Where the heavier nuclei go in HeH₄⁵⁺ as an uneven chain

Sites 1–5 are fixed on the z axis at 0, 0.7, 1.75, 2.45 and 3.5. Arrangement I has He on 1; II has He on 2; III has He on 3; IV has He on 4; V has He on 5. The other sites hold protons. An electron in ℝ³ has H = −½Δ − Σ Zᵢ/rᵢ in atomic units, Zᵢ being the 5 charges and rᵢ its distances to them. How do I, II, III, IV and V rank by the ground energy E, and by E + U with the nuclear repulsion U?

Bounds are rounded outwards (lower ones down, upper ones up). Differences and the percentage come from the printed bounds.

First, each one's point group, its repulsion, and the upper bound from an atomic orbital exp(−Zᵢrᵢ) on the best site:
I (C∞v): U = 3/0.7 + 2/1.05 + 4/1.75 + 2/2.45 + 1/2.8 + 2/3.5 is in [10.221088, 10.221089]. Site 1 feels the potential 1/0.7 + 1/1.75 + 1/2.45 + 1/3.5 ≈ 2.69, and gives E ≤ −4.48.
II (C∞v): U = 3/0.7 + 3/1.05 + 4/1.75 + 1/2.45 + 2/2.8 + 1/3.5 is in [10.836734, 10.836735]. Site 2 feels the potential 1/0.7 + 1/1.05 + 1/1.75 + 1/2.8 ≈ 3.31, and gives E ≤ −5.05.
III (C∞v): U = 3/0.7 + 3/1.05 + 5/1.75 + 1/2.45 + 1/2.8 + 1/3.5 is in [11.051020, 11.051021]. Site 3 feels the potential 1/0.7 + 1/1.05 + 2/1.75 ≈ 3.52, and gives E ≤ −5.26.
IV (C∞v): U = 3/0.7 + 3/1.05 + 4/1.75 + 2/2.45 + 1/2.8 + 1/3.5 is in [10.887755, 10.887756]. Site 4 feels the potential 1/0.7 + 1/1.05 + 1/1.75 + 1/2.45 ≈ 3.36, and gives E ≤ −5.10.
V (C∞v): U = 2/0.7 + 3/1.05 + 4/1.75 + 1/2.45 + 2/2.8 + 2/3.5 is in [9.693877, 9.693878]. Site 5 feels the potential 1/1.05 + 1/1.75 + 1/2.8 + 1/3.5 ≈ 2.17, and gives E ≤ −4.12.

By Lieb's monotonicity theorem, E can't fall if none of the 10 distances shrinks. No matching of equal nuclei does that for any two of I, II, III, IV and V.

Write E = −k²/2. Relative to −½Δ + k²/2, each k/rᵢ has the eigenvalue 1/n on the nth shell of Sturmians (hydrogen orbitals with exponent k) about its site. Raising these to 1/(N+1) past shell N can only strengthen the attraction, and dropping them only weaken it, so finite matrices enclose E (Birman–Schwinger). The table has these enclosures, and how many of the 10 pairs they order.
N | I | II | III | IV | V | by E | by E+U | time
2 | [−6.15, −3.60] | [−6.26, −3.92] | [−6.28, −4.01] | [−6.26, −3.93] | [−5.77, −3.29] | 0 | 0 | 60 ms
4 | [−5.14, −4.36] | [−5.43, −4.78] | [−5.55, −5.06] | [−5.47, −4.90] | [−4.75, −4.16] | 3 | 0 | 60 ms
6 | [−4.94, −4.65] | [−5.28, −5.06] | [−5.46, −5.33] | [−5.36, −5.18] | [−4.59, −4.41] | 8 | 4 | 90 ms
8 | [−4.89, −4.76] | [−5.241, −5.149] | [−5.437, −5.383] | [−5.325, −5.256] | [−4.554, −4.479] | 10 | 7 | 0.1 s
12 | [−4.854, −4.817] | [−5.221, −5.193] | [−5.425, −5.407] | [−5.310, −5.287] | [−4.536, −4.511] | 10 | 9 | 0.3 s

N = 12 leaves open II/III in E + U. The ground state is invariant under its point group, and the same shells give a floor ρ under the second invariant level. So an invariant Gaussian trial function with variance σ² has Temple's E ≥ ⟨H⟩ − σ²/(ρ − ⟨H⟩).
II: 255 functions (8.8 s) give E ≤ ⟨H⟩ ≤ −5.211024 and σ² ≤ 0.000147; with ρ = −3.92, E(II) ≥ −5.211024 − 0.000147/1.291024 ≥ −5.21114.
III: 255 functions (8.8 s) give E ≤ ⟨H⟩ ≤ −5.4183896 and σ² ≤ 0.000150; with ρ = −3.76, E(III) ≥ −5.4183896 − 0.000150/1.6583896 ≥ −5.418481.

With the best bounds above, the differences in E are IV − III in [0.108, 0.132], II − IV in [0.075, 0.099], I − II in [0.357, 0.395] and V − I in [0.281, 0.343]. So III < IV < II < I < V. The widest enclosure is 4.2% of the least difference between III and V, 0.8823896. The differences in E + U are I − V in [0.184, 0.247], IV − I in [0.173, 0.234], II − IV in [0.024, 0.048] and III − II in [0.00682, 0.00704]. So V < I < IV < II < III. IV beats II although its nuclei repel more.